Critical couplings of the well e^(−r²) − e^(−4r²), from Birman–Schwinger traces

In the continuum in three dimensions, H = −∇² − g v(r) (ħ = 1, mass ½), with v(r) = e^(−r²) − e^(−4r²). Bound states with ℓ = 3 appear at couplings g₁ < g₂ < …. Bound the first two from the sums Tₙ = Σⱼ gⱼ⁻ⁿ, then repeat for ℓ = 4 and for ℓ = 5.

Bounds are rounded outwards (lower ones down, upper ones up). Percentages come from the printed numbers.

At zero energy the radial function is r³f, with f″ + 8f′/r = −g v f and f(0) = 1. It decays when the Jost function D(g) = f(∞) vanishes. Expanding f = Σ(−g)ⁿfₙ gives f₀ = 1 and fₙ₊₁(r) = ∫₀^r s v(s) [1 − (s/r)⁷] fₙ(s) ds/7, and these nested integrals were enclosed with piecewise Taylor polynomials in 0.3 s. With D = Σ(−g)ⁿdₙ:

d₁ = ∫ r v dr/7 = 3/56 ≈ 0.05357143
d₂ ≈ 0.001178145, d₃ ≈ 0.00001456290, d₄ ≈ 1.162703×10⁻⁷, d₅ ≈ 6.506147×10⁻¹⁰, d₆ ≈ 2.695197×10⁻¹²

Decimals are shown rounded, and later steps use unrounded values. D is the determinant Π(1 − g/gⱼ) of a positive kernel, so T₁ = d₁, T₂ = d₁T₁ − 2d₂, and so on by Newton's identities:

T₂ ≈ 0.00286989796 − 0.00235628954 ≈ 0.0005136084
T₃ ≈ 0.0000275147366 − 0.0000631148985 + 0.0000436887071 ≈ 8.088545×10⁻⁶
T₄ ≈ 4.333149×10⁻⁷ − 6.051051×10⁻⁷ + 7.801555×10⁻⁷ − 4.650811×10⁻⁷ ≈ 1.432842×10⁻⁷
T₅ ≈ 2.650402×10⁻⁹, T₆ ≈ 4.993474×10⁻¹¹

Positivity means Tₙ^(−1/n) < g₁ < Tₙ₋₁/Tₙ. By Bonferroni's inequalities, the first zero of D cut off at order n is a lower bound for odd n and an upper one for even n. A validated node count gives 52.239 < g₁ < 52.240, and brackets give each printed bound's relative error, from the middle of that interval.

n | Tₙ^(−1/n) | Tₙ₋₁/Tₙ | zero at order n
1 | 18.6 (64%) | none | 18.6 (64%)
2 | 44.1 (16%) | 104.4 (99.8%) | none
3 | 49.8 (4.7%) | 63.5 (22%) | 32.6 (38%)
4 | 51.39 (1.6%) | 56.5 (8.2%) | none
5 | 51.92 (0.61%) | 54.1 (3.6%) | 45.6 (13%)
6 | 52.11 (0.25%) | 53.08 (1.6%) | none

Four traces also define a 2×2 Ritz problem, (T₁ − gT₂)(T₃ − gT₄) = (T₂ − gT₃)², or g² − 431.1757g + 20755.78 = 0. Its roots G₁ ≈ 55.206 and G₂ ≈ 375.97 give g₁ ≤ 55.3, 1.4 times closer than T₃/T₄, and g₂ ≤ 376. Taking G₂⁻⁴ ≈ 5.00×10⁻¹¹ out of T₄ raises that trace's bound from 51.3984 to g₁ ≥ 51.4029, which removes 0.54% of its error. Taking G₁⁻³ ≈ 5.9435×10⁻⁶ out of T₃ gives g₂ ≥ 77, which is 27% below the node count's g₂ ≈ 106.12.

For ℓ = 4, the kernel is [1 − (s/r)⁹]/9:
d₁ = ∫ r v dr/9 = 1/24 ≈ 0.04166667
d₂ ≈ 0.0007448942, d₃ ≈ 7.737853×10⁻⁶, d₄ ≈ 5.325462×10⁻⁸
T₂ ≈ 0.0017361111 − 0.0014897884 ≈ 0.0002463227
T₃ ≈ 0.000010263447 − 0.000031037258 + 0.000023213560 ≈ 2.439749×10⁻⁶
T₄ ≈ 1.0165621×10⁻⁷ − 1.8348437×10⁻⁷ + 3.2241056×10⁻⁷ − 2.1301846×10⁻⁷ ≈ 2.756394×10⁻⁸
Then g² − 653.9655g + 48947.61 = 0, so 77.6 ≤ g₁ ≤ 86.3 and, from T₃, 104 ≤ g₂ ≤ 568.

For ℓ = 5, the kernel is [1 − (s/r)¹¹]/11:
d₁ = ∫ r v dr/11 = 3/88 ≈ 0.03409091
d₂ ≈ 0.0005129354, d₃ ≈ 4.587677×10⁻⁶, d₄ ≈ 2.769100×10⁻⁸
T₂ ≈ 0.0011621901 − 0.0010258708 ≈ 0.0001363193
T₃ ≈ 4.64724925×10⁻⁶ − 0.00001748643360 + 0.00001376303056 ≈ 9.238462×10⁻⁷
T₄ ≈ 3.1494757×10⁻⁸ − 6.9922999×10⁻⁸ + 1.56398075×10⁻⁷ − 1.10763994×10⁻⁷ ≈ 7.205839×10⁻⁹
Then g² − 929.4454g + 100244.4 = 0, so 108.5 ≤ g₁ ≤ 125 and, from T₃, 135 ≤ g₂ ≤ 805.

In these two cases node counts give g₁ ≈ 79.761 and 112.93, and g₂ ≈ 143.18 and 185.89, so g₂/g₁ goes from 2.03 to 1.80 and 1.65. Bargmann's 1/T₁ now falls short of g₁ by 70% and 74%, and T₂^(−1/2) by 20% and 24%. These intervals don't order the second ℓ = 3 level and the first ℓ = 5 level, which the node count puts at g ≈ 106.12 and 112.93.